Coupled CH₃ and GeD₃ tops in ethylgermane

In ethylgermane (SMILES C[CH2][GeH3]), top 1 is a CH₃ on C and top 2 a GeD₃ on C. Let φᵢ be top i's angle from the potential's minimum, right-handed about the bond that points out to it. With pᵢ = −i∂/∂φᵢ, yᵢ = 1 − cos 3φᵢ and sᵢ = sin 3φᵢ, the model on the torus is, in cm⁻¹,

H = 5.88p₁² + 2.27p₂² − 1.33p₁p₂ + 511y₁ + 244y₂ + 15y₁y₂ − 13s₁s₂.

The potential was fitted to MP2/def2-TZVP energies of relaxed structures (rms error 4 cm⁻¹), and the kinetic terms come from the moments of inertia; the rounded numbers define H. Each pᵢ is conserved modulo 3. Let E(σ₁,σ₂) be the lowest level with pᵢ ≡ σᵢ, and bound E(0,0), E(1,0), E(0,1), E(1,1) and E(1,−1) well enough to order them. All claims are about this model, not about experiment.

Bounds, including derived ones and the separated tops' levels, are rounded outwards (lower ones down, upper ones up), unless marked ≈. The percentage comes from the printed numbers.

First separate the tops, using −1.33p₁p₂ ≥ −0.665(p₁² + p₂²), 15y₁y₂ ≥ 0 and −13s₁s₂ ≥ −6.5(s₁² + s₂²). Then H ≥ h₁ + h₂, with h₁ = 5.215p₁² + 511y₁ − 6.5s₁² and h₂ = 1.605p₂² + 244y₂ − 6.5s₂². Plane waves with a bounded tail give their two lowest levels from below: h₁ has 105.301 and 309.894 for σ = 0, and 105.301 and 309.893 for σ = ±1; h₂ has 40.066 and 118.541 for σ = 0, and 40.066 and 118.541 for σ = ±1. The sum of the two tops' lowest levels bounds a sector's lowest level. The smaller sum with one top excited, β, bounds its next level.

In every sector the separable bound is 145.367, and β = 223.842.

Against the upper bound E(0,0) ≤ 161.283429 found below, this is 15.9 too low (9.9% of E(0,0), in 400 ms), whereas the product state closest to the last Ritz vector below gives E(0,0) ≤ 161.67, 0.39 higher. Switching on one coupling at a time (uncertified), −1.33p₁p₂ moves the level by −0.55 and leaves a slack of 13; 15y₁y₂ moves the level by 0.17 and leaves a slack of 0.17; −13s₁s₂ moves the level by −0.018 and leaves a slack of 2.4.

In waves with pᵢ = σᵢ + 3kᵢ, the diagonal is the kinetic energy plus 770, and the elements for a step in (p₁, p₂) are −263 for ±(3, 0), −129.5 for ±(0, 3), 7 for ±(3, 3) and 0.5 for ±(3, −3). Keep |kᵢ| ≤ M. The Ritz vector's mean and variance, evaluated exactly, go into Temple's inequality with β. In the table it first beats the separable bound at M = 3, where it is 162.32 − 844.05/(223.842 − 162.32) ≈ 148.6 for E(0,0). Differences between sectors are taken before the levels' bounds are rounded.

M | E(0,0) | E(1,0) − E(0,0) | E(0,1) − E(0,0) | E(1,1) − E(1,−1) | time
1 | no bound | no bound | no bound | no bound | –
2 | [24, 175] | [−166, 152] | [−154, 151] | [−172, 175] | 20 ms
3 | [148, 163] | [−17, 14] | [−15, 14] | [−19, 19] | 30 ms
4 | [160.59, 161.33] | [−1.1, 0.8] | [−0.9, 0.8] | [−1.2, 1.2] | 40 ms
5 | [161.264, 161.285] | [−0.032, 0.021] | [−0.026, 0.021] | [−0.038, 0.038] | 90 ms
6 | [161.28313, 161.28344] | [−0.00048, 0.00036] | [−0.00046, 0.00032] | [−0.0007, 0.0007] | 100 ms
7 | [161.283425, 161.283429] | [3.83×10⁻⁵, 4.63×10⁻⁵] | [−2.9×10⁻⁶, 5.3×10⁻⁶] | [−8×10⁻⁶, 8×10⁻⁶] | 200 ms
8 | [161.283428, 161.283429] | [4.3280×10⁻⁵, 4.3328×10⁻⁵] | [2.255×10⁻⁶, 2.311×10⁻⁶] | [−6×10⁻⁸, 6×10⁻⁸] | 200 ms
9 | [161.283428, 161.283429] | [4.3310×10⁻⁵, 4.3311×10⁻⁵] | [2.2926×10⁻⁶, 2.2930×10⁻⁶] | [−2.5×10⁻¹⁰, 2.3×10⁻¹⁰] | 300 ms
10 | [161.283428, 161.283429] | [4.3310×10⁻⁵, 4.3311×10⁻⁵] | [2.2928×10⁻⁶, 2.2929×10⁻⁶] | [−1.28×10⁻¹¹, −1.12×10⁻¹¹] | 400 ms
11 | [161.283428, 161.283429] | [4.3310×10⁻⁵, 4.3311×10⁻⁵] | [2.2928×10⁻⁶, 2.2929×10⁻⁶] | [−1.2034×10⁻¹¹, −1.2030×10⁻¹¹] | 500 ms

The sign of E(1,0) − E(0,0) is fixed at M = 7, the sign of E(0,1) − E(0,0) is fixed at M = 8 and the sign of E(1,1) − E(1,−1) is fixed at M = 10. The last row's bounds also put E(1,0) − E(0,1) in [4.1017×10⁻⁵, 4.1018×10⁻⁵] and E(1,1) − E(1,0) in [2.2928×10⁻⁶, 2.2929×10⁻⁶], so the order in ethylgermane is E(0,0) < E(0,1) < E(1,0) < E(1,1) < E(1,−1). The splitting E(1,0) − E(0,0) is 1.2984 to 1.2985 MHz. For independent tops the splittings would add; here the mean of E(1,±1) departs from that by an amount in [−1.25×10⁻¹¹, −1.24×10⁻¹¹]. Alone, and uncertified, −1.33p₁p₂ would make E(1,1) − E(1,−1) equal to −1.7×10⁻¹¹, and −13s₁s₂ to 2.9×10⁻¹⁶.

Gaps and ratios use the printed bounds unless stated. Intermediate decimals and uncertified values are each rounded from full precision. The conclusions use the row M = 11.